Sturmian bounds for He₂H₃⁶⁺ as a piece of the face-centred cubic lattice

Nuclei 1–5, of charges 2, 1, 1, 2, 1, are fixed at (0,1,0), (0,1,2), (1,1,1), (2,0,1) and (2,2,1), in units of 1.5/√2. An electron in ℝ³, at distances r₁, …, r₅ from them, has H = −½Δ − 2/r₁ − 1/r₂ − 1/r₃ − 2/r₄ − 1/r₅ in atomic units. We enclose its ground energy E.

Bounds are rounded outwards (lower ones down, upper ones up), and the ratios Mv/v up for E's lower bound and down for its upper one. Gaps and percentages of −E come from the printed bounds.

The point group C₂ makes the sites within {1,4} and {2,5} equivalent. The table gives the distances Rᵢⱼ, the potential of the other charges Zⱼ, and ⟨H⟩ (rounded up) in each nucleus's own 1s orbital. Distances, overlaps and matrices are shown rounded, but used unrounded.
site | to 1 | to 2 | to 3 | to 4 | to 5 | Σ Zⱼ/Rᵢⱼ | 1s energy
1 | 0 | 2.12 | 1.5 | 2.60 | 2.60 | 2.29 | −4.28
2 | 2.12 | 0 | 1.5 | 2.60 | 2.60 | 2.76 | −3.11
3 | 1.5 | 1.5 | 0 | 1.5 | 1.5 | 4.00 | −4.00
Site 1 gives E ≤ −4.28, and merging all 7 units of charge gives E ≥ −24.5.

In the inner product of −½Δ + k²/2, k/rᵢ = Σₙ Pᵢₙ/n, where Pᵢₙ projects on the n² Sturmians of shell n about site i (hydrogen orbitals, all with exponent k). So H ≥ −k²/2 exactly when K = Σ ZᵢPᵢₙ/n is at most k (Birman–Schwinger). Past shell N, replacing 1/n by 1/(N+1) raises K and gives a lower bound on E, while replacing it by 0 gives an upper bound. As Σₙ Pᵢₙ = 1, either leaves a finite matrix.

For N = 1, K ≤ 3.5 + ½Σ ZᵢPᵢ₁, and that sum's nonzero eigenvalues are those of Mᵢⱼ = S(Rᵢⱼ)Zⱼ, with the overlap S(R) = (1+kR)e^(−kR). For a positive v, the top one lies between the least and greatest (Mv)ᵢ/vᵢ (Collatz–Wielandt). At k = 4.6, S(1.5) = 0.0080, S(2.12) = 0.00062 and the rest are under 0.0005. With v = 1 the greatest ratio is 2.009. So K ≤ 3.5 + 2.009/2 ≤ 4.6, and E ≥ −10.58.
For the upper bound, K ≥ Σ ZᵢPᵢ₁. At k = 2.15, S(1.5) = 0.168, S(2.12) = 0.058 and S(2.60) = 0.025. Here are M, with its columns summed over equivalent sites, and a v:
M | 1,4 | 2,5 | 3 | v | Mv/v
1 | 2.049 | 0.083 | 0.168 | 5 | 2.166
2 | 0.166 | 1.025 | 0.168 | 1 | 2.356
3 | 0.672 | 0.336 | 1 | 3 | 2.231
So K reaches 2.166 ≥ 2.15, and E ≤ −2.31125.

More shells, with k tuned, give these bounds in interval arithmetic. Only functions invariant under C₂ are needed, as the ground state is positive.
N | functions | tail 7/(N+1) | lower | upper | gap/(−E) | time
1 | 3 | 7/2 | −10.2 | −2.3 | 171% | 20 ms
2 | 13 | 7/3 | −6.75 | −2.99 | 81% | 10 ms
3 | 36 | 7/4 | −5.44 | −3.79 | 36% | 20 ms
4 | 76 | 7/5 | −4.95 | −4.32 | 14% | 20 ms
6 | 229 | 1 | −4.73 | −4.55 | 3.9% | 60 ms
8 | 512 | 7/9 | −4.685 | −4.602 | 1.8% | 0.2 s
12 | 1628 | 7/13 | −4.662 | −4.633 | 0.63% | 2.8 s
From N = 8 to 12 the gap falls like N^−2.6. The upper bound passes site 1's −4.28 by N = 4. An uncertified Ritz calculation in 233 Gaussians gives −4.650.

A cut only misprices the weight beyond it. Here, uncertified, are the N = 12 trial state's weights ⟨Pᵢₙ⟩ in percent, the Gaussians' ⟨1/rᵢ⟩ = −∂E/∂Zᵢ, and the same derivative of the N = 2 lower bound.
site | n=1 | 2 | 3 | 4 | 5 | 6 | n>6 | ⟨1/rᵢ⟩ | at N=2
1 | 27.6 | 16.0 | 17.5 | 17.1 | 10.0 | 4.1 | 7.7 | 0.990 | 2.41
2 | 1.6 | 8.3 | 24.3 | 31.7 | 15.6 | 5.3 | 13.2 | 0.532 | 1.21
3 | 27.1 | 31.6 | 20.4 | 11.6 | 2.9 | 2.0 | 4.4 | 1.05 | 1.24
So ⟨−½Δ⟩ ≈ −4.650 + 4×0.990 + 2×0.532 + 1.05 ≈ 1.4. Cutting only some sites from 8 shells to 2 drops the lower bound from −4.685 to −5.315 for {1,4} (14% of −E), −5.237 for {2,5} (12%) and −4.778 for {3} (2.0%).

Changing the charge of {3}, at N = 8:
charge | E
0.25 | [−4.02, −3.89]
0.5 | [−4.22, −4.11]
0.75 | [−4.441, −4.347]
1 | [−4.685, −4.602]
1.25 | [−4.960, −4.889]
1.5 | [−5.279, −5.216]
E is concave in it, with slope −⟨1/r₃⟩. So the chords from 1 to 0.25 and 1.5 prove 0.77 ≤ ⟨1/r₃⟩ ≤ 1.36.